Raising a lower bound with T1 and T2 operators, a few at a time: 8 electrons in 6 orbitals of cyanic acid with its O–C–N angle at 75°

Cyanic acid (CHNO, SMILES OC#N), with its O–C–N angle set to 75°. It lies in the xy plane. Bond lengths in Å: O–C 1.28. We keep 8 electrons in 6 localized RHF/cc-pVDZ orbitals, and freeze the other 14. Filled in the mean field: 1 = σ(O–C), 2 = sp(N), 3 = pz(O), 4 = sp(C). Empty: 5 = sp(O) + p(N), 6 = σ*(O–C).

Let a_p and b_p remove an up and a down electron from orbital p, and E_pq = a_p†a_q + b_p†b_q. Then H = Σ h_pq E_pq + ½ Σ (pq|rs) (E_pq E_rs − δ_qr E_ps) is defined by these rounded integrals, with h_pq = h_qp and (pq|rs) = (qp|rs) = (rs|pq). Any others are set to zero. That can drop small repulsion integrals, apart from their mean field, which we add to h. With that and the rounding, this H is only a model of the active space. Energies are in millihartree.
h11 = −4862, h22 = −3353, h33 = −3873, h44 = −3139, h55 = −3341, h66 = −3222, h12 = 50, h14 = 35, h15 = −174, h16 = −214, h24 = 34, h25 = 170, h26 = −43, h45 = −109, h46 = 161, h56 = −132
(11|11) = 832, (11|22) = 372, (11|33) = 658, (11|44) = 423, (11|55) = 513, (11|66) = 688, (22|22) = 780, (22|33) = 299, (22|44) = 283, (22|55) = 636, (22|66) = 323, (33|33) = 773, (33|44) = 317, (33|55) = 419, (33|66) = 555, (44|44) = 627, (44|55) = 341, (44|66) = 502, (55|55) = 701, (55|66) = 430, (66|66) = 674
(12|12) = 9, (13|13) = 65, (14|14) = 18, (15|15) = 67, (16|16) = 143, (24|24) = 2, (25|25) = 84, (26|26) = 3, (34|34) = 2, (35|35) = 12, (36|36) = 24, (45|45) = 25, (46|46) = 48, (56|56) = 20
(11|12) = −26, (11|14) = −6, (11|15) = 106, (11|16) = 93, (11|25) = −47, (11|26) = 13, (11|45) = 17, (11|46) = −51, (11|56) = 46, (22|12) = 19, (22|14) = −30, (22|15) = −81, (22|16) = 4, (22|24) = −4, (22|26) = −3, (22|45) = 57, (22|56) = −20, (33|12) = −14, (33|15) = 101, (33|16) = 144, (33|24) = −2, (33|25) = −43, (33|26) = 5, (33|45) = 16, (33|46) = −45, (33|56) = 52, (44|12) = −7, (44|14) = 18, (44|15) = 12, (44|16) = −84, (44|25) = −2, (44|26) = 4, (44|45) = −54, (44|46) = 13, (44|56) = −22, (55|12) = 9, (55|14) = −37, (55|15) = −58, (55|16) = 39, (55|24) = −6, (55|25) = −21, (55|26) = 6, (55|45) = 63, (55|46) = −6, (55|56) = −5, (66|12) = −23, (66|14) = 9, (66|15) = 82, (66|16) = 9, (66|25) = −25, (66|26) = 13, (66|45) = −12, (66|46) = −32, (66|56) = 18
(12|15) = −13, (12|24) = −3, (12|25) = −17, (12|45) = 4, (12|56) = −4, (13|23) = −4, (13|34) = 2, (13|35) = 22, (13|36) = 27, (14|15) = 8, (14|16) = −16, (14|24) = 2, (14|25) = 3, (14|45) = −9, (14|46) = −20, (15|16) = 42, (15|24) = 2, (15|25) = −3, (15|45) = −17, (15|46) = −12, (15|56) = 26, (16|24) = −2, (16|25) = −17, (16|26) = −7, (16|45) = 15, (16|46) = −6, (16|56) = 41, (23|35) = −2, (24|25) = 9, (24|46) = −2, (25|26) = −7, (25|45) = −8, (25|46) = 9, (25|56) = −2, (26|45) = 2, (26|46) = −2, (26|56) = −2, (34|36) = −2, (35|36) = 10, (45|46) = −8, (45|56) = 2, (46|56) = −9

E₀ is the lowest energy of this finite-basis H for 8 electrons with total spin 0. ⟨H⟩ is linear in the moments γ_pq = ⟨E_pq⟩ and Γ(pq|rs) = ⟨E_pq E_rs⟩ − δ_qr γ_ps, the spin-free one- and two-electron reduced density matrices (RDMs). As H is real, we can take the state to be real, with γ_pq = γ_qp and Γ(pq|rs) = Γ(rs|pq) = Γ(qp|sr). Minimizing ⟨H⟩ over all values of the moments that meet a chosen set of necessary conditions is a semidefinite program, and gives a lower bound (the variational 2-RDM method, or bootstrap).

Our operators are the excitations E_pq, the triplet excitations M_pq = √6 b_p†a_q, the singlet pairs S_pq = b_q a_p + b_p a_q, the triplet pairs T_pq = √6 a_q a_p, the hole pairs S† and T†, and c_p = √2 a_p and c†. The square roots only clear fractions. Averaging a state over all directions of its spin leaves γ and Γ unchanged, so we always do so, for trial states too. Then γ and Γ determine the averages of our operators' products, through ⟨a_p†a_q⟩ = γ_pq/2, ⟨a_p†b_r†b_s a_q⟩ = [2Γ(pq|rs) + Γ(ps|rq)]/6 and ⟨a_p†a_r†a_s a_q⟩ = [Γ(pq|rs) − Γ(ps|rq)]/6, and the same with a and b exchanged.

The N-representability conditions that we impose are:
- Sum rules, two for the number of electrons and one for the total spin: Σ γ_pp = 8, Σ_r Γ(pq|rr) = 7γ_pq and Σ_r Γ(pr|rq) = −2γ_pq.
- The square O†O has ⟨O†O⟩ ≥ 0 for every real combination O of the operators in a chosen basis, so that their moment matrix ⟨A†B⟩ is positive semidefinite. It has a block for each type of operator, and the constant 1 counts as type E. Complete blocks give the P (S, T), Q (S†, T†) and G (E, M) conditions.

For a cubic operator O, the three-body terms cancel in the anticommutator {O†, O} = O†O + OO†, which we take as its square. So ⟨{O†, O}⟩ ≥ 0 is one more condition on the same moments (Erdahl). Cubic operators in the basis get blocks of their own, with entries ⟨{A†, B}⟩. The blocks Ec and Ma hold the products E_pq c_r (spin 1/2) and M_pq a_r (spin 3/2), and if complete they give the T2 condition. Sc and Ta hold S_pq c_r (spin 1/2) and T_pq a_r (spin 3/2), and give T1. Not all are independent, as S_pq c_r + S_qr c_p + S_rp c_q = 0. As in the T2′ condition, block Ec can also take linear operators L′ and L″, through ⟨(O + L′)†(O + L′) + (O + L″)(O + L″)†⟩ ≥ 0. We still write this as ⟨{O†, O}⟩, counting L′ and L″ among O's terms and marking them, as in c1′ and c1″.

This H is small enough to diagonalize, so we do that first. To make a trial state, we take the main kets of the exact lowest state, and optimize and round their amplitudes. This trial state, which we don't normalize, gives an upper bound. In its kets, pq creates the singlet pair a_p†b_q† + a_q†b_p†, and pp creates a_p†b_p†.
ψ = 1000|11 22 33 44⟩ − 79|11 33 44 55⟩ − 50|22 33 44 66⟩ − 27|22 33 44 55⟩ − 26|11 22 33 66⟩ − 20|22 33 44 56⟩ − 17|11 22 33 55⟩ − 12|11 22 44 66⟩ − 12|14 22 33 55⟩ − 8|11 22 44 55⟩ + 7|11 22 33 45⟩ − 7|11 22 44 56⟩ + 7|15 22 33 46⟩ − 7|16 22 33 45⟩ + 7|16 25 33 44⟩ + 6|11 22 33 56⟩ − 6|11 24 33 55⟩ − 6|11 25 33 46⟩ − 5|11 25 33 44⟩ − 4|12 33 44 66⟩ + 4|33 44 55 66⟩ + 3|11 33 44 56⟩ − 3|15 22 33 44⟩ − 3|16 22 33 44⟩ − 2|11 26 33 45⟩ + 2|11 33 55 66⟩ − 2|14 22 33 66⟩ + 2|16 33 44 55⟩ + 2|22 33 55 66⟩ + |15 22 33 66⟩ − |15 33 44 66⟩ + |16 22 33 55⟩ − |22 33 45 66⟩ + |22 33 46 55⟩ + |25 33 44 66⟩
Its energy is U ≈ −18247.941, and its correlation energy, counted from its first ket, is 22. The orbitals hold 1.99, 1.99, 2.00, 2.00, 0.02 and 0.01 electrons, each rounded separately. By the gap we mean U minus the lower bound, and by a gain or loss a rise or fall of the lower bound. We also use E₀ to judge our progress and decide when to stop.

We start with every linear and quadratic operator in the basis. The bound is then −18249.572.

At each step we look for single operators or small groups that would rule out the current minimizer, and shortlist them, mainly by cheap estimates that use ψ. We try each candidate by solving again, and keep the one that raises the bound most per operator. Those that we show or work through are picked afterwards: the winner, and a sample that favours large gains and violations. Choices are made before rounding, and ties or very near ties are broken arbitrarily. Gains, losses and computed bounds follow from the rounded gaps, so a very small gain or loss shows as zero. Moments, matrix entries, weights and other diagnostics are each rounded from unrounded values, so they can disagree in the last digits, or show as zero when small. Numbers are computed in floating point unless they are called proved. Proved bounds are rounded outwards, and the windows between them come from the printed numbers, as do percentages. By the minimizer we mean the optimal moments, taken near their analytic centre if they aren't unique.

The dual solution is a certificate: it writes ⟨H⟩ as the bound plus nonnegative terms, such as weighted squares. A term's slack is its value in ψ, so the slacks add up to the gap and show where the bound, or ψ, falls short. In a tight certificate, an operator's square can therefore have a large weight only if the operator nearly annihilates ψ. A certificate's split into squares isn't unique, so squares that we quote in different places can come from different splits.

Step 1. The gap is 1.631. We try 13 candidates, and show 4.
Slack in each block or other part of the certificate, leaving out any that rounds to zero: E 0.55, M 0.49, S 0.10, S† 0.34, T† 0.15.
Terms with most slack, taking at most one from each block: the square of E15 − 0.88 E22 − 0.86 E55 + 2.19 + … with weight 68 has 0.29; the square of M11 + 0.44 M66 − 0.34 M14 − 0.33 M41 + … with weight 83 has 0.26; the square of T16† + 0.63 T15† + 0.45 T46† − 0.27 T25† + … with weight 74 has 0.12.
The off-diagonal moments that lower the minimizer's energy most, relative to ψ, are Γ(16|16) = −0.108 (−0.099 in ψ; coefficient 143 in ⟨H⟩, counting every term with this moment), γ46 = −0.0034 (0.0000 in ψ; coefficient 322 in ⟨H⟩), γ45 = 0.0171 (0.0137 in ψ; coefficient −218 in ⟨H⟩) and Γ(15|15) = −0.061 (−0.053 in ψ; coefficient 67 in ⟨H⟩).
Gains from some candidates: M11a5, M12a6 and M41a6 → 0.079; M14a5, M41a5 and M41a6 → 0.050; M32a3 → 0.005; S22c1, S55c1 and S66c1 → 0.178.
A larger group can help where its members can't. So when progress is slow, we may also add many of a block's operators at once, and repeatedly drop those that the certificate needs least. Of the groups along the way that are small enough for one step (never over 14) and keep over 15% of the gain that the pruning starts with, we take the one that gains most per operator. Blocks that are hardly violated or lack fewer than four operators are left out. A dash means that the operators added gain too little to be worth pruning, or that pruning left no such group. In blocks Ec, Ma and Sc the pruning starts from only 64 of the missing operators.
block | lowest eigenvalue if complete | missing operators | gain from all | group left by pruning | its gain | per operator
Ec | −0.010 | 228 | 1.589 | E11c6, E14c5, E15c1, E16c1, E22c5, E41c5, E51c1, E55c5, E61c1, E66c5, c6′, c6″ | 0.278 | 0.023
Ma | −0.0086 | 90 | 1.522 | M11a5, M11a6, M14a5, M14a6, M41a5, M41a6, M51a4, M51a6 | 0.567 | 0.071
Sc | −0.015 | 90 | 1.087 | S22c1, S22c4, S44c1, S55c1, S55c4, S66c1 | 0.464 | 0.077
We keep S22c1, S22c4, S44c1, S55c1, S55c4 and S66c1.

Step 2. The gap is 1.167. We try 30 candidates, and show 5.
Slack by part: E 0.40, M 0.30, S 0.07, S† 0.24, T† 0.09, Sc 0.07.
Off the diagonal, the energy is lowered most by γ46 = −0.0032 (0.0000 in ψ; coefficient 322 in ⟨H⟩), Γ(16|16) = −0.105 (−0.099 in ψ; coefficient 143 in ⟨H⟩) and Γ(15|33) = −0.015 (−0.011 in ψ; coefficient 202 in ⟨H⟩).
Gains from some candidates: M51a6 and M61a6 → 0.020; S33c1 → 0.042; S45c1 → 0.005; S46c1 and S66c4 → 0.075; S66c4 → 0.047.
We again add many operators at once and prune them. In blocks Ec, Ma and Sc the pruning starts from only 64 of the missing operators.
block | lowest eigenvalue if complete | missing operators | gain from all | group left by pruning | its gain | per operator
Ec | −0.0071 | 228 | 1.125 | E11c1, E14c5, E15c1, E16c1, E22c5, E25c2, E41c5, E45c4, E51c1, E61c1, c5′, c6′, c5″, c6″ | 0.150 | 0.011
Ma | −0.0069 | 90 | 1.058 | M11a6, M12a5, M12a6, M14a5, M14a6, M21a5, M21a6, M41a5, M41a6, M42a6, M51a4, M51a6, M61a2, M65a6 | 0.469 | 0.034
Sc | −0.0081 | 84 | 0.623 | S14c6, S55c6 | 0.102 | 0.051
We keep S14c6 and S55c6.

Step 3. The gap is 1.065. We try 30 candidates, and show 5.
Gains from some candidates: M11a6, M41a5 and M51a6 → 0.053; S26c5 → 0.010; S33c1 → 0.044; S66c4 → 0.030; S66c5 → 0.004.
We again add many operators at once and prune them. In blocks Ec, Ma and Sc the pruning starts from only 64 of the missing operators.
block | lowest eigenvalue if complete | missing operators | gain from all | group left by pruning | its gain | per operator
Ec | −0.0059 | 228 | 1.023 | – | – | –
Ma | −0.0059 | 90 | 0.956 | M11a4, M11a6, M12a6, M14a5, M14a6, M22a5, M41a5, M41a6, M42a6, M44a5, M51a4, M51a6, M65a6 | 0.347 | 0.027
Sc | −0.0069 | 82 | 0.521 | S11c6, S25c6, S33c1 | 0.087 | 0.029
We keep S33c1, which takes three electrons from σ(O–C) and pz(O).

If a square averages to −v at the minimizer, forcing it up to zero should raise the bound by about kv²/2, where k is its stiffness. A new operator often gains more than that, since it allows other squares too. One extra solve gives the stiffness of every square: 1/k = gᵀ(∇²Φ)⁻¹g, where g is the gradient of that average with respect to the independent moments, and Φ = −μ Σ log det is the interior-point solver's barrier, summed over the blocks and scalar inequalities, at the central path's point with μ = gap/200.

Step 4. The gap is 1.021. We try 48 candidates, and show 10.
The minimizer has Γ(56|65) = −0.0023 (0.0002 in ψ; coefficient 20 in ⟨H⟩) and γ66 = 0.0097 (0.0086 in ψ). For A = S56c1, B = S66c1, C = S26c5 and D = S33c1,
⟨{A†, A}⟩ = 4 − 2γ11 − 2γ55 − 2γ66 + Γ(11|55) + Γ(11|66) + 2Γ(55|66) + 2Γ(56|65) = 0.00496
⟨{A†, B}⟩ = −4γ56 + 2Γ(11|56) + 4Γ(56|66) = −0.00576, ⟨{B†, B}⟩ = 8 − 4γ11 − 8γ66 + 4Γ(11|66) + 4Γ(66|66) = 0.0132
⟨{A†, C}⟩ = γ12 − Γ(12|66) + Γ(15|52) − Γ(16|62) = −0.0025, ⟨{B†, C}⟩ = 2Γ(15|62) = 0.0007, ⟨{C†, C}⟩ = 4 − 2γ22 − 2γ55 − 2γ66 + Γ(22|55) + 2Γ(22|66) + 2Γ(26|62) + Γ(55|66) = 0.0043
⟨{A†, D}⟩ = 4Γ(35|36) = −0.087, ⟨{B†, D}⟩ = 4Γ(36|36) = −0.114, ⟨{C†, D}⟩ = 0, ⟨{D†, D}⟩ = 8 − 4γ11 − 8γ33 + 4Γ(11|33) + 4Γ(33|33) = 7.96
So O = A + 0.5B + 0.4C + 0.02D has ⟨{O†, O}⟩ = −0.0011, against 0.0016 in ψ.
Adding S26c5 and S56c1 would give the enlarged matrix the lowest eigenvalue −0.0018, whose eigenvector's square has stiffness 22000, which suggests a gain of 0.036. They gain 0.055, and separately they gain 0.011 and 0.027.
Other candidates:
add | lowest eigenvector of the enlarged matrix | eigenvalue −v | eigenvector's square in ψ | k | kv²/2 | gain
M11a6, M41a5 | M11a6 + 0.2 M41a5 | −0.00065 | 0.00068 | 83000 | 0.018 | 0.017
M11a6, M41a5, M51a6 | M11a6 − 0.3 M51a6 + 0.2 M41a5 | −0.0013 | 0.0010 | 70000 | 0.059 | 0.055
M11a6, M51a6, M61a6 | 0.7 M11a6 + 0.5 M61a6 − 0.4 M51a6 | −0.0016 | 0.0019 | 34000 | 0.044 | 0.045
S11c6 | S14c6 − 0.2 S11c6 − 0.06 S66c1 + 0.04 S55c1 + … | −0.00061 | 0.0015 | 98000 | 0.018 | 0.031
S15c6, S56c1, S56c4 | 0.6 S66c1 + 0.5 S56c1 − 0.4 S15c6 − 0.3 S56c4 + … | −0.0019 | 0.00076 | 19000 | 0.034 | 0.057
S26c5 | 0.8 S66c1 − 0.5 S55c1 + 0.3 S55c4 + 0.3 S26c5 + … | −0.00044 | 0.00049 | 50000 | 0.005 | 0.011
S26c5, S56c1, S66c4 | 0.6 S66c1 + 0.6 S56c1 + 0.4 S55c4 + 0.3 S26c5 + … | −0.0022 | 0.00050 | 19000 | 0.046 | 0.078
S56c1 | 0.7 S66c1 + 0.6 S56c1 + 0.2 S55c4 + 0.2 S14c6 + … | −0.0011 | 0.0010 | 23000 | 0.014 | 0.027
S56c1, S56c4, S66c2 | 0.6 S66c1 + 0.6 S56c1 − 0.4 S56c4 + 0.4 S55c4 + … | −0.0023 | 0.00055 | 21000 | 0.056 | 0.088
We keep S11c6, which takes three electrons from σ(O–C) and σ*(O–C). Since S11c6 takes an electron from the nearly empty σ*(O–C), and its adjoint puts an electron into the nearly full σ(O–C), both nearly annihilate ψ, and its square averages to only 0.017 there. The new certificate has S11c6 in the square of S14c6 − 0.16 S11c6 + 0.08 S66c1 + 0.06 S55c4 + …, with weight 75, and its cross terms with S11c6 supply 7.9 of the coefficient 18 of Γ(16|66) in ⟨H⟩.

Step 5. The gap is 0.990. We try 30 candidates, and show 8.
Terms with most slack: the square of E15 − 0.53 E22 − 0.5 E55 + 1.53 + … with weight 139 has 0.15; the square of M66 + 0.99 M11 + 0.38 M44 − 0.38 M41 + … with weight 100 has 0.13.
(a) The minimizer has Γ(11|15) = −0.0076 (−0.0058 in ψ; coefficient 212 in ⟨H⟩). For A = M11a6, B = M51a6 and C = M41a5,
⟨{A†, A}⟩ = 3γ11 − 3Γ(11|11) − Γ(11|66) − 2Γ(16|61) = 0.0002
⟨{A†, B}⟩ = 3γ15 − 3Γ(11|15) − 2Γ(15|66) − Γ(16|65) = 0.0025, ⟨{B†, B}⟩ = 3γ55 − 2Γ(11|55) + Γ(11|66) − Γ(15|51) − Γ(16|61) − 2Γ(55|66) − Γ(56|65) = 0.008
⟨{A†, C}⟩ = −2Γ(14|56) − Γ(16|54) = −0.0043, ⟨{B†, C}⟩ = −3Γ(45|65) = 0.000, ⟨{C†, C}⟩ = 3γ44 − 2Γ(11|44) + Γ(11|55) − Γ(14|41) − Γ(15|51) − 2Γ(44|55) − Γ(45|54) = 0.018
So O = A − 0.3B + 0.2C has ⟨{O†, O}⟩ = −0.0016, against 0.0012 in ψ.
Adding M11a6, M41a5 and M51a6 would give eigenvalue −0.0014 and stiffness 73000, so we expect 0.072. They gain 0.066, though none of them helps alone.
(b) The minimizer has γ66 = 0.0097 (0.0086 in ψ) and Γ(56|65) = −0.0022 (0.0002 in ψ; coefficient 20 in ⟨H⟩). For A = S56c1, B = S66c1, C = S33c1 and D = S44c1,
⟨{A†, A}⟩ = 4 − 2γ11 − 2γ55 − 2γ66 + Γ(11|55) + Γ(11|66) + 2Γ(55|66) + 2Γ(56|65) = 0.00494
⟨{A†, B}⟩ = −4γ56 + 2Γ(11|56) + 4Γ(56|66) = −0.00569, ⟨{B†, B}⟩ = 8 − 4γ11 − 8γ66 + 4Γ(11|66) + 4Γ(66|66) = 0.01344
⟨{A†, C}⟩ = 4Γ(35|36) = −0.087, ⟨{B†, C}⟩ = 4Γ(36|36) = −0.116, ⟨{C†, C}⟩ = 8 − 4γ11 − 8γ33 + 4Γ(11|33) + 4Γ(33|33) = 7.96
⟨{A†, D}⟩ = 4Γ(45|46) = 0.082, ⟨{B†, D}⟩ = 4Γ(46|46) = −0.214, ⟨{C†, D}⟩ = 4Γ(34|34) = 0.00, ⟨{D†, D}⟩ = 8 − 4γ11 − 8γ44 + 4Γ(11|44) + 4Γ(44|44) = 7.95
So O = A + 0.7B + 0.02C + 0.01D has ⟨{O†, O}⟩ = −0.00055, against 0.0016 in ψ.
Adding S56c1 would give eigenvalue −0.0011 and stiffness 30000, so we expect 0.018. It gains 0.037.
Gains from other candidates: S15c6 → 0.035; S15c6, S56c1 and S66c4 → 0.089; S25c6 → 0.012; S46c1 → 0.006; S55c2 → 0.012; S56c4 → 0.008.
We keep S56c1, which takes three electrons from σ(O–C), sp(O) + p(N) and σ*(O–C). Since S56c1 takes an electron from the nearly empty σ*(O–C), and its adjoint puts an electron into the nearly full σ(O–C), both nearly annihilate ψ, and its square averages to only 0.0044 there. The new certificate has S56c1 in the square of S14c6 + 0.49 S56c1 + 0.43 S66c1 − 0.04 S55c1 + …, with weight 70, and its cross terms with S56c1 supply −107 of the coefficient −264 of γ56 in ⟨H⟩.

Step 6. The gap is 0.953. We try 30 candidates, and show 8.
(a) The minimizer has Γ(11|15) = −0.0072 (−0.0058 in ψ; coefficient 212 in ⟨H⟩) and Γ(55|66) = 0.006 (0.002 in ψ). For A = M11a6, B = M51a6 and C = M41a5,
⟨{A†, A}⟩ = 3γ11 − 3Γ(11|11) − Γ(11|66) − 2Γ(16|61) = 0.0002
⟨{A†, B}⟩ = 3γ15 − 3Γ(11|15) − 2Γ(15|66) − Γ(16|65) = 0.0023, ⟨{B†, B}⟩ = 3γ55 − 2Γ(11|55) + Γ(11|66) − Γ(15|51) − Γ(16|61) − 2Γ(55|66) − Γ(56|65) = 0.008
⟨{A†, C}⟩ = −2Γ(14|56) − Γ(16|54) = −0.0045, ⟨{B†, C}⟩ = −3Γ(45|65) = 0.001, ⟨{C†, C}⟩ = 3γ44 − 2Γ(11|44) + Γ(11|55) − Γ(14|41) − Γ(15|51) − 2Γ(44|55) − Γ(45|54) = 0.019
So O = A − 0.3B + 0.2C has ⟨{O†, O}⟩ = −0.0016, against 0.0012 in ψ.
Adding M11a6, M41a5 and M51a6 would give eigenvalue −0.0014 and stiffness 76000, so we expect 0.074. They gain 0.071, though none of them helps alone.
(b) The minimizer has Γ(56|65) = −0.0021 (0.0002 in ψ; coefficient 20 in ⟨H⟩) and γ66 = 0.0097 (0.0086 in ψ). For A = S56c1, B = S66c1, C = S24c1 and D = S33c1,
⟨{A†, A}⟩ = 4 − 2γ11 − 2γ55 − 2γ66 + Γ(11|55) + Γ(11|66) + 2Γ(55|66) + 2Γ(56|65) = 0.0051
⟨{A†, B}⟩ = −4γ56 + 2Γ(11|56) + 4Γ(56|66) = −0.0051, ⟨{B†, B}⟩ = 8 − 4γ11 − 8γ66 + 4Γ(11|66) + 4Γ(66|66) = 0.0132
⟨{A†, C}⟩ = 2Γ(25|46) + 2Γ(26|45) = −0.095, ⟨{B†, C}⟩ = 4Γ(26|46) = −0.030, ⟨{C†, C}⟩ = 4 − 2γ11 − 2γ22 − 2γ44 + Γ(11|22) + Γ(11|44) + 2Γ(22|44) + 2Γ(24|42) = 3.95
⟨{A†, D}⟩ = 4Γ(35|36) = −0.083, ⟨{B†, D}⟩ = 4Γ(36|36) = −0.112, ⟨{C†, D}⟩ = 4Γ(23|43) = 0.00, ⟨{D†, D}⟩ = 8 − 4γ11 − 8γ33 + 4Γ(11|33) + 4Γ(33|33) = 7.96
So O = A + 0.5B + 0.03C + 0.02D has ⟨{O†, O}⟩ = −0.0021, against 0.0038 in ψ.
Adding S24c1 would give eigenvalue −0.0022 and stiffness 18000, so we expect 0.044. It gains 0.069.
Gains from other candidates: M11a6 and M41a5 → 0.027; S15c6 → 0.018; S26c5 → 0.026; S46c5 → 0.005; S56c2 → 0.006; S66c4 → 0.014.
We keep S24c1, which takes three electrons from σ(O–C), sp(N) and sp(C).

Step 7. The gap is 0.884. We try 31 candidates, and show 10.
add | eigenvector | −v | in ψ | k | kv²/2 | gain
M11a6, M14a6, M41a6, M51a6, M55a6 | 0.7 M11a6 − 0.4 M55a6 − 0.4 M41a6 − 0.3 M51a6 + … | −0.0022 | 0.00079 | 40000 | 0.10 | 0.147
S15c6 | 0.6 S66c1 + 0.5 S14c6 − 0.4 S15c6 + 0.4 S56c1 + … | −0.00047 | 0.0010 | 69000 | 0.008 | 0.018
S16c2 | 0.9 S14c6 + 0.4 S56c1 − 0.2 S11c6 + 0.1 S16c2 + … | −0.000087 | 0.0013 | 320000 | 0.001 | 0.004
S16c4 | 0.6 S56c1 + 0.5 S55c1 − 0.5 S66c1 − 0.4 S16c4 + … | −0.00053 | 0.0010 | 37000 | 0.005 | 0.012
S16c5 | 0.6 S14c6 + 0.5 S66c1 + 0.5 S56c1 + 0.3 S16c5 + … | −0.00034 | 0.00063 | 150000 | 0.009 | 0.018
S33c4 | 0.8 S66c1 − 0.5 S55c1 + 0.3 S55c4 + 0.003 S33c4 + … | −0.000083 | 0.00050 | 540000 | 0.002 | 0.006
S45c1 | 0.8 S66c1 − 0.5 S55c1 + 0.3 S55c4 − 0.07 S45c1 + … | −0.00013 | 0.00069 | 140000 | 0.001 | 0.004
S56c4 | 0.7 S14c6 + 0.6 S56c1 + 0.2 S55c1 − 0.2 S56c4 + … | −0.00013 | 0.0012 | 300000 | 0.003 | 0.008
S66c2 | 0.7 S66c1 + 0.7 S56c1 + 0.2 S55c4 − 0.08 S66c2 + … | −0.00048 | 0.00074 | 98000 | 0.011 | 0.021
S66c4 | 0.7 S66c1 + 0.5 S55c4 + 0.5 S56c1 − 0.2 S66c4 + … | −0.00059 | 0.00060 | 65000 | 0.011 | 0.022
We keep M11a6, M14a6, M41a6, M51a6 and M55a6. The new certificate has M14a6 in the square of M11a6 − 0.49 M41a6 − 0.31 M14a6 − 0.3 M55a6 + …, with weight 85, and its cross terms with M14a6 supply −16 of the coefficient −74 of Γ(14|55) in ⟨H⟩.

Step 8. The gap is 0.737. We try 31 candidates, and show 6.
Slack by part: E 0.18, M 0.09, S 0.03, S† 0.15, T† 0.05, Ma 0.05, Sc 0.19.
Terms with most slack: the square of S14c6 + 0.21 S56c1 − 0.21 S11c6 + 0.13 S66c1 + … with weight 85 has 0.13; the square of E16 − 0.19 E46 − 0.18 E44 + 0.62 + … with weight 477 has 0.09; the square of S46† − 0.76 S15† − 0.41 S33† − 0.35 S45† + … with weight 88 has 0.05.
add | eigenvector | −v | in ψ | k | kv²/2 | gain
M61a2 | 0.8 M11a6 − 0.4 M41a6 − 0.2 M14a6 + 0.005 M61a2 + … | −0.00013 | 0.00032 | 990000 | 0.008 | 0.013
M65a6 | 0.7 M11a6 − 0.7 M65a6 − 0.2 M14a6 − 0.1 M51a6 + … | −0.00080 | 0.00026 | 57000 | 0.018 | 0.023
S16c4, S44c6, S66c4 | 0.5 S66c1 + 0.5 S16c4 + 0.5 S55c4 − 0.3 S55c1 + … | −0.0020 | 0.00093 | 20000 | 0.040 | 0.081
S16c4, S66c4 | 0.6 S55c4 + 0.6 S66c1 + 0.4 S16c4 − 0.3 S66c4 + … | −0.0017 | 0.0010 | 22000 | 0.032 | 0.067
S55c2 | 0.8 S66c1 − 0.4 S55c1 + 0.3 S55c4 − 0.2 S55c2 + … | −0.00030 | 0.00063 | 160000 | 0.007 | 0.014
S66c4 | 0.6 S66c1 + 0.6 S55c4 + 0.3 S56c1 − 0.3 S66c4 + … | −0.0011 | 0.00083 | 39000 | 0.024 | 0.044
We keep S66c4, which takes three electrons from sp(C) and σ*(O–C).

Step 9. The gap is 0.693. We try 31 candidates, and show 4.
Gains from some candidates: M32a3 → 0.006; M61a5 → 0.026; S16c4 → 0.023; S66c2 → 0.025.
We again add many operators at once and prune them. In blocks Ec, Ma and Sc the pruning starts from only 64 of the missing operators.
block | lowest eigenvalue if complete | missing operators | gain from all | group left by pruning | its gain | per operator
Ec | −0.0038 | 228 | 0.651 | – | – | –
Ma | −0.0042 | 85 | 0.584 | M11a5, M14a5, M41a5, M51a4, M54a6, M64a6 | 0.114 | 0.019
Sc | −0.0038 | 77 | 0.263 | S16c4, S33c6, S44c6, S66c2, S66c5 | 0.112 | 0.022
We keep M61a5, which takes two electrons from σ(O–C) and sp(O) + p(N) and puts one into σ*(O–C).

Step 10. The gap is 0.667. We try 29 candidates, and show 9.
add | eigenvector | −v | in ψ | k | kv²/2 | gain
M12a6 | 0.8 M11a6 − 0.4 M41a6 − 0.2 M51a6 − 0.05 M12a6 + … | −0.00014 | 0.00036 | 590000 | 0.006 | 0.011
M32a3 | M32a3 | −0.00029 | 0 | 120000 | 0.005 | 0.008
M65a6 | 0.7 M65a6 − 0.6 M11a6 + 0.2 M14a6 − 0.04 M55a6 + … | −0.00075 | 0.00034 | 54000 | 0.015 | 0.017
S16c4 | 0.5 S66c1 + 0.5 S16c4 + 0.4 S55c4 − 0.4 S55c1 + … | −0.0010 | 0.0010 | 30000 | 0.015 | 0.021
S16c4, S33c6, S44c6 | 0.6 S16c4 + 0.4 S66c1 + 0.4 S11c6 − 0.3 S55c1 + … | −0.0017 | 0.00094 | 24000 | 0.035 | 0.052
S16c5 | 0.6 S66c1 + 0.5 S14c6 + 0.4 S16c5 − 0.3 S55c1 + … | −0.00048 | 0.00045 | 79000 | 0.009 | 0.020
S26c5 | 0.7 S66c1 + 0.4 S55c4 + 0.4 S56c1 + 0.3 S26c5 + … | −0.00035 | 0.00059 | 25000 | 0.002 | 0.004
S46c1 | 0.6 S66c1 − 0.5 S46c1 − 0.4 S55c1 + 0.4 S55c4 + … | −0.00085 | 0.00067 | 34000 | 0.012 | 0.021
S66c2 | 0.7 S66c1 + 0.4 S55c4 + 0.4 S56c1 − 0.09 S66c2 + … | −0.00063 | 0.00048 | 75000 | 0.015 | 0.025
We keep S66c2, which takes three electrons from sp(N) and σ*(O–C).

Step 11. The gap is 0.642. We try 29 candidates, and show 6.
add | eigenvector | −v | in ψ | k | kv²/2 | gain
M11a4 | 0.6 M11a4 + 0.5 M11a6 − 0.5 M51a6 − 0.3 M41a6 + … | −0.00036 | 0.00065 | 50000 | 0.003 | 0.006
M12a6, M65a6 | 0.9 M65a6 − 0.3 M11a6 + 0.2 M14a6 − 0.1 M41a6 + … | −0.0012 | 0.00046 | 36000 | 0.026 | 0.033
M21a5 | 0.7 M11a6 − 0.4 M41a6 − 0.4 M55a6 − 0.06 M21a5 + … | −0.00013 | 0.00048 | 190000 | 0.002 | 0.004
S16c4 | 0.5 S66c1 + 0.5 S16c4 + 0.4 S55c4 − 0.4 S55c1 + … | −0.0010 | 0.00094 | 30000 | 0.015 | 0.021
S24c6 | 0.9 S14c6 − 0.3 S56c1 + 0.3 S66c1 − 0.1 S24c6 + … | −0.00015 | 0.00089 | 210000 | 0.002 | 0.004
S46c1 | 0.6 S66c1 − 0.5 S46c1 − 0.4 S55c1 + 0.4 S55c4 + … | −0.00089 | 0.00063 | 33000 | 0.013 | 0.021
We keep S16c4, which takes three electrons from σ(O–C), sp(C) and σ*(O–C). The new certificate has S16c4 in the square of S66c1 + 0.64 S55c4 − 0.6 S55c1 + 0.51 S16c4 − 0.34 S14c6 + …, with weight 19, and its cross terms with S16c4 supply 6.5 of the coefficient 18 of Γ(14|41) in ⟨H⟩.

Step 12. The gap is 0.621. We try 31 candidates, and show 10.
(a) The minimizer has Γ(66|66) = 0.0079 (0.0067 in ψ) and Γ(55|66) = 0.0051 (0.0020 in ψ). For A = M65a6, B = M11a6 and C = M14a6,
⟨{A†, A}⟩ = 3γ66 − Γ(55|66) − 2Γ(56|65) − 3Γ(66|66) = 0.0019
⟨{A†, B}⟩ = −Γ(11|56) − 2Γ(15|61) = 0.00133, ⟨{B†, B}⟩ = 3γ11 − 3Γ(11|11) − Γ(11|66) − 2Γ(16|61) = 0.0011
⟨{A†, C}⟩ = −Γ(14|56) − 2Γ(16|54) = −0.0054, ⟨{B†, C}⟩ = −3Γ(11|14) + Γ(14|66) − Γ(16|64) = 0.0004, ⟨{C†, C}⟩ = 3γ11 − 2Γ(11|44) − 2Γ(11|66) − Γ(14|41) − Γ(16|61) + Γ(44|66) − Γ(46|64) = 0.021
So O = A − 0.8B + 0.3C has ⟨{O†, O}⟩ = −0.0011, against 0.00086 in ψ.
Adding M65a6 would give eigenvalue −0.00080 and stiffness 60000, so we expect 0.019. It gains 0.025.
(b) The minimizer has γ66 = 0.0093 (0.0086 in ψ) and Γ(11|45) = 0.0302 (0.0271 in ψ; coefficient 34 in ⟨H⟩). For A = S14c6, B = S11c6, C = S16c5 and D = S55c6,
⟨{A†, A}⟩ = 4 − 2γ11 − 2γ44 − 2γ66 + 2Γ(11|44) + Γ(11|66) + 2Γ(14|41) + Γ(44|66) = 0.001780
⟨{A†, B}⟩ = −4γ14 + 4Γ(11|14) + 2Γ(14|66) = −0.001115, ⟨{B†, B}⟩ = 8 − 8γ11 − 4γ66 + 4Γ(11|11) + 4Γ(11|66) = 0.01639
⟨{A†, C}⟩ = γ45 − Γ(11|45) − Γ(14|51) + Γ(46|65) = −0.00080, ⟨{B†, C}⟩ = 2γ15 − 2Γ(11|15) + 2Γ(16|65) = 0.00081, ⟨{C†, C}⟩ = 4 − 2γ11 − 2γ55 − 2γ66 + Γ(11|55) + 2Γ(11|66) + 2Γ(16|61) + Γ(55|66) = 0.0045
⟨{A†, D}⟩ = 4Γ(15|45) = 0.10538, ⟨{B†, D}⟩ = 4Γ(15|15) = −0.2210, ⟨{C†, D}⟩ = 2γ15 − 2Γ(15|55) − 2Γ(15|66) − 2Γ(16|65) = −0.0163, ⟨{D†, D}⟩ = 8 − 8γ55 − 4γ66 + 4Γ(55|55) + 4Γ(55|66) = 7.90
So O = A − 0.2B + 0.15C − 0.018D has ⟨{O†, O}⟩ = −0.000043, against 0.0014 in ψ.
Adding S16c5 would give eigenvalue −0.00029 and stiffness 95000, so we expect 0.004. It gains 0.008.
Gains from other candidates: M12a6 and M65a6 → 0.048; M33a5 → 0.005; S11c5 → 0.006; S15c6 → 0.008; S24c6 → 0.005; S26c4 → 0.013; S26c4, S33c6 and S44c6 → 0.050; S33c6 and S44c6 → 0.031.
We keep M65a6, which takes two electrons from sp(O) + p(N) and σ*(O–C) and puts one into σ*(O–C). The new certificate has M65a6 in the square of M11a6 − 0.75 M65a6 − 0.28 M14a6 − 0.19 M51a6 + …, with weight 40, and its cross terms with M65a6 supply 60 of the coefficient 92 of Γ(11|56) in ⟨H⟩.

Step 13. The gap is 0.596. We try 30 candidates, and show 11.
(a) The minimizer has Γ(55|66) = 0.0051 (0.0020 in ψ) and Γ(11|45) = 0.031 (0.027 in ψ; coefficient 34 in ⟨H⟩). For A = M11a4, B = M51a6, C = M55a6 and D = M41a6,
⟨{A†, A}⟩ = 3γ11 − 3Γ(11|11) − Γ(11|44) − 2Γ(14|41) = 0.00248
⟨{A†, B}⟩ = −Γ(14|65) − 2Γ(15|64) = 0.00423, ⟨{B†, B}⟩ = 3γ55 − 2Γ(11|55) + Γ(11|66) − Γ(15|51) − Γ(16|61) − 2Γ(55|66) − Γ(56|65) = 0.00839
⟨{A†, C}⟩ = 0, ⟨{B†, C}⟩ = −3Γ(15|55) + Γ(15|66) − Γ(16|65) = −0.00225, ⟨{C†, C}⟩ = 3γ55 − 3Γ(55|55) − Γ(55|66) − 2Γ(56|65) = 0.0049
⟨{A†, D}⟩ = −3Γ(14|64) = 0.00142, ⟨{B†, D}⟩ = 3γ45 − 2Γ(11|45) − Γ(14|51) − 2Γ(45|66) − Γ(46|65) = 0, ⟨{C†, D}⟩ = −Γ(14|55) − 2Γ(15|54) = −0.0024, ⟨{D†, D}⟩ = 3γ44 − 2Γ(11|44) + Γ(11|66) − Γ(14|41) − Γ(16|61) − 2Γ(44|66) − Γ(46|64) = 0.0111
So O = A − 0.6B − 0.3C − 0.2D has ⟨{O†, O}⟩ = −0.00036, against 0.0014 in ψ.
Adding M11a4 would give eigenvalue −0.00078 and stiffness 68000, so we expect 0.021. It gains 0.024.
(b) The minimizer has Γ(66|66) = 0.0078 (0.0067 in ψ) and Γ(55|66) = 0.0051 (0.0020 in ψ). For A = M65a6, B = M41a6 and C = M12a6,
⟨{A†, A}⟩ = 3γ66 − Γ(55|66) − 2Γ(56|65) − 3Γ(66|66) = 0.00240
⟨{A†, B}⟩ = −Γ(14|65) − 2Γ(15|64) = 0.00423, ⟨{B†, B}⟩ = 3γ44 − 2Γ(11|44) + Γ(11|66) − Γ(14|41) − Γ(16|61) − 2Γ(44|66) − Γ(46|64) = 0.0111
⟨{A†, C}⟩ = −Γ(12|56) − 2Γ(16|52) = 0.0078, ⟨{B†, C}⟩ = −3Γ(12|14) = −0.0006, ⟨{C†, C}⟩ = 3γ11 − 2Γ(11|22) − 2Γ(11|66) − Γ(12|21) − Γ(16|61) + Γ(22|66) − Γ(26|62) = 0.055
So O = A − 0.4B − 0.14C has ⟨{O†, O}⟩ = −0.00038, against 0.00089 in ψ.
Adding M12a6 would give eigenvalue −0.00076 and stiffness 86000, so we expect 0.025. It gains 0.023.
Gains from other candidates: M11a4, M11a5 and M12a6 → 0.059; M21a5 → 0.005; M21a6 → 0.009; M33a5 → 0.009; M41a5 → 0.006; M54a6 and M64a6 → 0.044; M61a2 → 0.008; S26c4 → 0.012; S44c6 → 0.015.
We keep M11a4, which takes two electrons from σ(O–C) and sp(C) and puts one into σ(O–C).

Step 14. The gap is 0.572. We try 29 candidates, and show 10.
(a) The minimizer has γ66 = 0.0093 (0.0086 in ψ). For A = S14c6, B = S11c6, C = S26c4 and D = S55c6,
⟨{A†, A}⟩ = 4 − 2γ11 − 2γ44 − 2γ66 + 2Γ(11|44) + Γ(11|66) + 2Γ(14|41) + Γ(44|66) = 0.001733
⟨{A†, B}⟩ = −4γ14 + 4Γ(11|14) + 2Γ(14|66) = −0.00111, ⟨{B†, B}⟩ = 8 − 8γ11 − 4γ66 + 4Γ(11|11) + 4Γ(11|66) = 0.0163
⟨{A†, C}⟩ = γ12 − Γ(12|44) − Γ(12|66) − Γ(14|42) − Γ(16|62) = −0.00184, ⟨{B†, C}⟩ = −2Γ(12|14) = −0.0004, ⟨{C†, C}⟩ = 4 − 2γ22 − 2γ44 − 2γ66 + Γ(22|44) + 2Γ(22|66) + 2Γ(26|62) + Γ(44|66) = 0.0124
⟨{A†, D}⟩ = 4Γ(15|45) = 0.1033, ⟨{B†, D}⟩ = 4Γ(15|15) = −0.2194, ⟨{C†, D}⟩ = −2Γ(25|45) = −0.024, ⟨{D†, D}⟩ = 8 − 8γ55 − 4γ66 + 4Γ(55|55) + 4Γ(55|66) = 7.90
So O = A − 0.16B + 0.1C − 0.017D has ⟨{O†, O}⟩ = −0.000067, against 0.0012 in ψ.
Adding S26c4 would give eigenvalue −0.00029 and stiffness 220000, so we expect 0.009. It gains 0.012.
(b) The minimizer has Γ(66|66) = 0.0078 (0.0067 in ψ) and Γ(55|66) = 0.0050 (0.0020 in ψ). For A = M64a6, B = M54a6 and C = M12a6,
⟨{A†, A}⟩ = 3γ66 − Γ(44|66) − 2Γ(46|64) − 3Γ(66|66) = 0.00355
⟨{A†, B}⟩ = 3γ56 − 2Γ(44|56) − Γ(45|64) − 3Γ(56|66) = −0.00797, ⟨{B†, B}⟩ = 3γ55 − 2Γ(44|55) + Γ(44|66) − Γ(45|54) − Γ(46|64) − 2Γ(55|66) − Γ(56|65) = 0.0165
⟨{A†, C}⟩ = −Γ(12|46) − 2Γ(16|42) = 0, ⟨{B†, C}⟩ = −Γ(12|45) − 2Γ(15|42) = 0.00, ⟨{C†, C}⟩ = 3γ11 − 2Γ(11|22) − 2Γ(11|66) − Γ(12|21) − Γ(16|61) + Γ(22|66) − Γ(26|62) = 0.05
So O = A + 0.5B + 0.002C has ⟨{O†, O}⟩ = −0.00029, against 0.0013 in ψ.
Adding M12a6, M54a6 and M64a6 would give eigenvalue −0.0011 and stiffness 47000, so we expect 0.028. They gain 0.056, and separately they gain 0.022, 0.010 and 0.006.
Gains from other candidates: M12a6 → 0.022; M15a6 → 0.010; M21a6 → 0.008; M54a6 → 0.010; M54a6 and M64a6 → 0.038; M64a6 → 0.006; S16c5 → 0.006; S44c6 → 0.009.
We keep M12a6, which takes two electrons from sp(N) and σ*(O–C) and puts one into σ(O–C). The new certificate has M12a6 in the square of M65a6 − 0.73 M11a6 + 0.43 M11a4 − 0.1 M12a6 + …, with weight 39, and its cross terms with M12a6 supply −17 of the coefficient −52 of Γ(11|12) in ⟨H⟩.

Step 15. The gap is 0.550. We try 29 candidates, and show 4.
Slack by part: E 0.12, M 0.07, S 0.02, S† 0.13, T† 0.05, Ma 0.06, Sc 0.10.
Terms with most slack: the square of S14c6 − 0.37 S16c4 + 0.33 S56c1 − 0.27 S11c6 + … with weight 31 has 0.07; the square of E16 − 0.26 E46 + 0.24 E45 + 0.74 + … with weight 371 has 0.06; the square of S25† + 0.48 S15† − 0.43 S46† − 0.39 S12† + … with weight 82 has 0.05.
Gains from some candidates: M54a5, M54a6 and M64a6 → 0.047; M54a6 → 0.009; M54a6 and M64a6 → 0.034; S26c4 → 0.012.
We again add many operators at once and prune them. In blocks Ec, Ma and Sc the pruning starts from only 64 of the missing operators.
block | lowest eigenvalue if complete | missing operators | gain from all | group left by pruning | its gain | per operator
Ec | −0.0039 | 228 | 0.508 | – | – | –
Ma | −0.0033 | 81 | 0.443 | M11a5, M12a5, M14a5, M15a6, M21a5, M21a6, M24a5, M41a5, M42a6, M51a4, M54a6, M61a2, M61a4, M64a6 | 0.244 | 0.017
Sc | −0.0025 | 75 | 0.189 | S33c6, S44c6, S66c5 | 0.044 | 0.015
We keep M11a5, M12a5, M14a5, M15a6, M21a5, M21a6, M24a5, M41a5, M42a6, M51a4, M54a6, M61a2, M61a4 and M64a6.

In tables, O combines the new operators, and perhaps some already in the basis, so that its square has a negative average at the minimizer.

Steps 16 and 17, showing only what we keep:
step | gap | add | O | ⟨{O†, O}⟩ | in ψ | gain
16 | 0.306 | M51a5 | (no short one found with round coefficients and a sizeable violation) | – | – | 0.025
17 | 0.281 | M44a6 | (no short one found with round coefficients and a sizeable violation) | – | – | 0.019

With 40 operators added, the bound is −18248.203 and the gap is 0.262. We stop here to keep the program small.

To judge what completing one block would gain, we can add up kv²/2 over the negative eigenvectors that it would have at the last minimizer:
block | lowest eigenvalue | Σ kv²/2 | gain
Ec | −0.0014 | 0.59 | 0.220
Ma | −0.0014 | 0.16 | 0.155
Sc | −0.0011 | 0.025 | 0.049
Ta | 0.0006 | 0 | 0.000
Completing every cubic block would leave a gap of 0.041.

To see which of the first 16 choices still matter, we take each out of the final basis in turn:
operators | gain when added | loss if removed now
S22c1, S22c4, S44c1, S55c1, S55c4, S66c1 | 0.464 | 0.066
S14c6, S55c6 | 0.102 | 0.003
S33c1 | 0.044 | 0.029
S11c6 | 0.031 | 0.000
S56c1 | 0.037 | 0.026
S24c1 | 0.069 | 0.010
M11a6, M14a6, M41a6, M51a6, M55a6 | 0.147 | 0.308
S66c4 | 0.044 | 0.022
M61a5 | 0.026 | 0.014
S66c2 | 0.025 | 0.013
S16c4 | 0.021 | 0.008
M65a6 | 0.025 | 0.043
M11a4 | 0.024 | 0.015
M12a6 | 0.022 | 0.073
M11a5, M12a5, M14a5, M15a6, M21a5, M21a6, M24a5, M41a5, M42a6, M51a4, M54a6, M61a2, M61a4, M64a6 | 0.244 | 0.280
M51a5 | 0.025 | 0.029

Call an orbital full if it holds over 1.5 electrons in ψ, empty if under 0.5, and otherwise half-full. This is what the bound loses when a whole class of operators is taken out of the basis, leaving aside the constant and any linear operators:
block | takes electrons from | puts them into | operators | loss
Ma | full, full | full | 1 | 0.015
Ma | empty, full | full | 13 | 0.477
Ma | empty, empty | full | 1 | 0.040
Ma | full, full | empty | 3 | 0.134
Ma | empty, full | empty | 5 | 0.189
Ma | empty, empty | empty | 2 | 0.160
Sc | empty, full, full | – | 3 | 0.010
Sc | full, full, full | – | 5 | 0.066
Sc | empty, empty, full | – | 6 | 0.066
Sc | empty, empty, empty | – | 1 | 0.000

The sum-of-squares certificate for the conditions that we chose, rounded to rational numbers and verified in exact arithmetic, proves E₀ ≥ −18248.203. These are some of its main squares:
weight | operator | slack
287 | S11† + 0.17 S44† + 0.13 S22† + 0.13 S16† + … | 0.013
99 | M11a6 − 0.5 M11a5 − 0.34 M55a6 + 0.24 M41a5 + … | 0.018
52 | M11a5 + 0.48 M14a5 + 0.47 M14a6 + 0.44 M65a6 + … | 0.011
37 | M21a6 + 0.9 M12a5 + 0.38 M21a5 − 0.35 M65a6 + … | 0.010
24 | S66c1 + 0.7 S55c4 + 0.56 S56c1 − 0.36 S66c4 + … | 0.012
21 | M65a6 + 0.83 M44a6 − 0.61 M41a6 − 0.41 M41a5 + … | 0.011

With the trial state, we have proved −18248.203 ≤ E₀ ≤ −18247.940, a window of 0.263, or 1.2% of ψ's correlation energy. Our earlier diagonalization gave E₀ ≈ −18247.979, so the lower bound is off by 0.224 and the upper by 0.039.